Boundary terms in a cluster bound for the extended Hubbard model on the zigzag ladder at n = 5/4

Spin-½ electrons move on an infinite one-dimensional lattice. The bonds are of two types:
  α (first neighbours): j–(j+1), with t = 1, V = 1.5
  β (second neighbours): j–(j+2), with t = 0.3, V = 0.45
Each site has four bonds.

  H = Σ_bonds [−t T_ij + V n_i n_j] + Σ_sites U d_i,

with T_ij = Σ_σ (c†_iσ c_jσ + h.c.), n_i = n_i↑ + n_i↓ and d_i = n_i↑ n_i↓. Here U = 6. There are n = 5/4 electrons per site, and e is the ground-state energy per site.

Take 5 consecutive sites, numbered 1 to 5. Which equalities between the means of equivalent operators raise its lower bound on e most, once the weights of H's own terms are optimized?

Bounds are rounded outwards (lower ones down, upper ones up). Gaps and percentages come from the printed numbers.

Averaging a ground state over the lattice's symmetries keeps its energy and gives equivalent terms equal means. So if a cluster operator h has the same total coefficient, for each type of term, as one cell of H − μ Σ n_i, then e − 1.25μ = ⟨h⟩, which is at least the lowest level λ of h over all sectors of particle number and Sᶻ. Each bound has its own best μ, and a cluster's means refer to a mixture of the lowest states of h with the right density. The cluster has the bonds α 12 23 34 45, β 13 24 35. Equal weights give
  h = −0.25(T_12 + T_23 + T_34 + T_45) − 0.1(T_13 + T_24 + T_35) + 1.2(d_1 + d_2 + d_3 + d_4 + d_5) + 0.375(n_1 n_2 + n_2 n_3 + n_3 n_4 + n_4 n_5) + 0.15(n_1 n_3 + n_2 n_4 + n_3 n_5) − μ[0.2(n_1 + n_2 + n_3 + n_4 + n_5)],
and e ≥ 3.41779 at μ ≈ 9.81. The largest sector has 100 states. Some of the means that should agree are (uncertified)
  d_1 0.646, d_2 0.158, d_3 0.111;
  T_12 0.977, T_23 1.153;
  n_1 n_2 1.538, n_2 n_3 0.829;
  T_13 −0.232, T_24 0.179;
  n_1 n_3 1.544, n_2 n_4 1.019;
  n_1 1.640, n_2 1.013, n_3 0.944.
The optimized weights, at μ = 10.41, round to
  h = −0.372(T_12 + T_45)/2 − 0.628(T_23 + T_34)/2 − 0.212(T_13 + T_35)/2 − 0.088 T_24 + 0.604(d_1 + d_5)/2 + 3.34(d_2 + d_4)/2 + 2.056 d_3 + 0.313(n_1 n_2 + n_4 n_5)/2 + 1.187(n_2 n_3 + n_3 n_4)/2 + 0.231(n_1 n_3 + n_3 n_5)/2 + 0.219 n_2 n_4 − 1.319(n_1 + n_5)/2 − 5.464(n_2 + n_4)/2 − 3.627 n_3.
With 0, 1, 2, … electrons the lowest levels are about 0.00, −3.84, −6.49, −8.16, −8.85, −9.19, −9.294, −9.294, −9.14, −8.55, −7.02. The proved minimum gives e ≥ −9.29368 + 10.41 × 1.25 = 3.71882. A separate certificate, not shown, has less rounded coefficients, and its own minimum over all particle numbers gives 3.71894.

Upper bounds come from trial states. Uncorrelated sites, filled at random so as to minimize just the on-site terms, have energy 291/64. A Hartree–Fock state in a quadrupled cell (local spins up to 0.41, a net spin of 0.12 per site, densities that differ by up to 0.39 on equivalent sites) gives e ≤ 3.85220. Matrix-product states of bond dimension 16, 40 and 100 give e ≤ 3.76962, 3.76738 and 3.76691. A gap is the distance from a lower bound to 3.76691, relative to the energy 291/64 − 3.76691 ≈ 0.77997 gained over the uncorrelated sites.

If operators F and G are equivalent in the lattice, a multiple of F − G may be added to h, and the best one forces ⟨F⟩ = ⟨G⟩. Below, operators are averaged over the permutations generated by (1 5)(2 4). We write S_i for the spin at i, X_ij = Σ_σ (c†_iσ c_jσ + h.c.) n_i,−σ, Y_ij = Σ_σ (c†_iσ c_jσ + h.c.)(n_i,−σ − n_j,−σ)², S_ij = ½ c†_i σ c_j + h.c. (σ being the Pauli matrices) and R_kij = c†_k↑ c†_k↓ (c_i↓ c_j↑ + c_j↓ c_i↑) + h.c. For the five types of operator whose means disagree most, among simple ones on up to three orbitals, imposing just the most violated relation gives
  n_1 S_3·S_4 − n_2 S_4·S_5, with mean 0.035: e ≥ 3.72089;
  S_3·S_14 − S_2·S_14, with mean 0.033: e ≥ 3.72062;
  R_235 − R_124, with mean 0.028: e ≥ 3.72045;
  d_1 T_23 − d_3 T_12, with mean 0.027: e ≥ 3.71995;
  n_1 T_23 − n_3 T_12, with mean 0.026: e ≥ 3.71989.
Each step below makes such trials and keeps the best, reoptimizing all coefficients.
step | F | G | ⟨F⟩, ⟨G⟩ before | both after | lower bound | its rise as a share of the starting gap
1 | n_1 S_3·S_4 | n_2 S_4·S_5 | −0.253, −0.288 | −0.267 | 3.72089 | 4.1%
2 | X_25 | X_14 | −0.154, −0.183 | −0.167 | 3.72185 | 2.0%
3 | d_1 T_23 | d_3 T_12 | 0.326, 0.308 | 0.321 | 3.72234 | 1.0%
4 | X_23 | X_21 | 0.725, 0.715 | 0.721 | 3.72249 | 0.3%
5 | S_3·S_14 | S_2·S_14 | 0.119, 0.113 | 0.117 | 3.72258 | 0.2%
6 | R_134 | R_245 | 0.034, 0.024 | 0.028 | 3.72274 | 0.3%
7 | Y_24 | Y_13 | −0.148, −0.153 | −0.150 | 3.72280 | 0.1%
8 | X_31 | X_13 | −0.258, −0.263 | −0.256 | 3.72289 | 0.2%
9 | S_1·S_24 | S_2·S_35 | 0.076, 0.072 | 0.076 | 3.72294 | 0.1%
10 | n_3 S_1·S_2 | n_1 S_2·S_3 | −0.323, −0.327 | −0.322 | 3.72300 | 0.1%

Optimizing the weights of H's terms imposes 8 relations and gives 3.71894. Whole families, with P_ij = c†_i↑ c†_i↓ c_j↓ c_j↑ + h.c., add to that:
family | more relations | lower bound | share of that gap closed
+ X_ij | 6 | 3.72258 | 7.6%
+ n_k S_i·S_j | 6 | 3.72189 | 6.1%
+ d_k S_i·S_j | 6 | 3.72165 | 5.6%
+ S_i·S_j | 2 | 3.72111 | 4.5%
+ S_k·S_ij | 6 | 3.72107 | 4.4%
+ R_kij | 6 | 3.72056 | 3.4%
+ d_k T_ij | 6 | 3.72031 | 2.9%
+ n_k T_ij | 6 | 3.72021 | 2.6%
+ Y_ij | 2 | 3.72011 | 2.4%
+ n_i d_j | 6 | 3.72006 | 2.3%
+ P_ij | 2 | 3.71951 | 1.2%
+ d_i d_j | 2 | 3.71925 | 0.6%
+ the families on up to two orbitals together | 20 | 3.72343 | 9.4%
+ the families on up to three orbitals together | 58 | 3.72430 | 11%
The first eight families' largest mismatches at the optimized weights are X_31 −0.222 against X_13 −0.244; n_1 S_3·S_4 −0.253 against n_2 S_4·S_5 −0.288; d_1 S_3·S_4 −0.062 against d_2 S_4·S_5 −0.076; S_2·S_3 −0.206 against S_1·S_2 −0.226; S_3·S_14 0.122 against S_2·S_14 0.089; R_235 −0.010 against R_124 −0.038; d_1 T_23 0.328 against d_3 T_12 0.301; n_1 T_23 1.304 against n_3 T_12 1.278.
The family n_k n_i n_j, with two relations, gains next to nothing alone and has no row. The last row took 2 s from a warm start, and the ten chosen relations reach 76% of its gain over their starting point.

The gap 0.04261 of the best bound splits among the terms of H by the difference of their uncertified means:
term | coefficient per site | mean in the bound | in the best trial state | part of the gap
d_i | 6 | 0.29476 | 0.29134 | −0.021
T_ij on α bonds | −1 | 1.00933 | 0.93256 | 0.077
n_i n_j on α bonds | 1.5 | 1.44086 | 1.45142 | 0.016
T_ij on β bonds | −0.3 | −0.36875 | −0.26201 | −0.032
n_i n_j on β bonds | 0.45 | 1.54030 | 1.54592 | 0.003

Result: 3.72430 ≤ e ≤ 3.76691, a gap of 5.5%. The lower bound comes from adding the families on up to three orbitals together, by a separate certificate that is not shown. The best mean-field energy found, 3.85220, is too high by 0.08529 to 0.12790.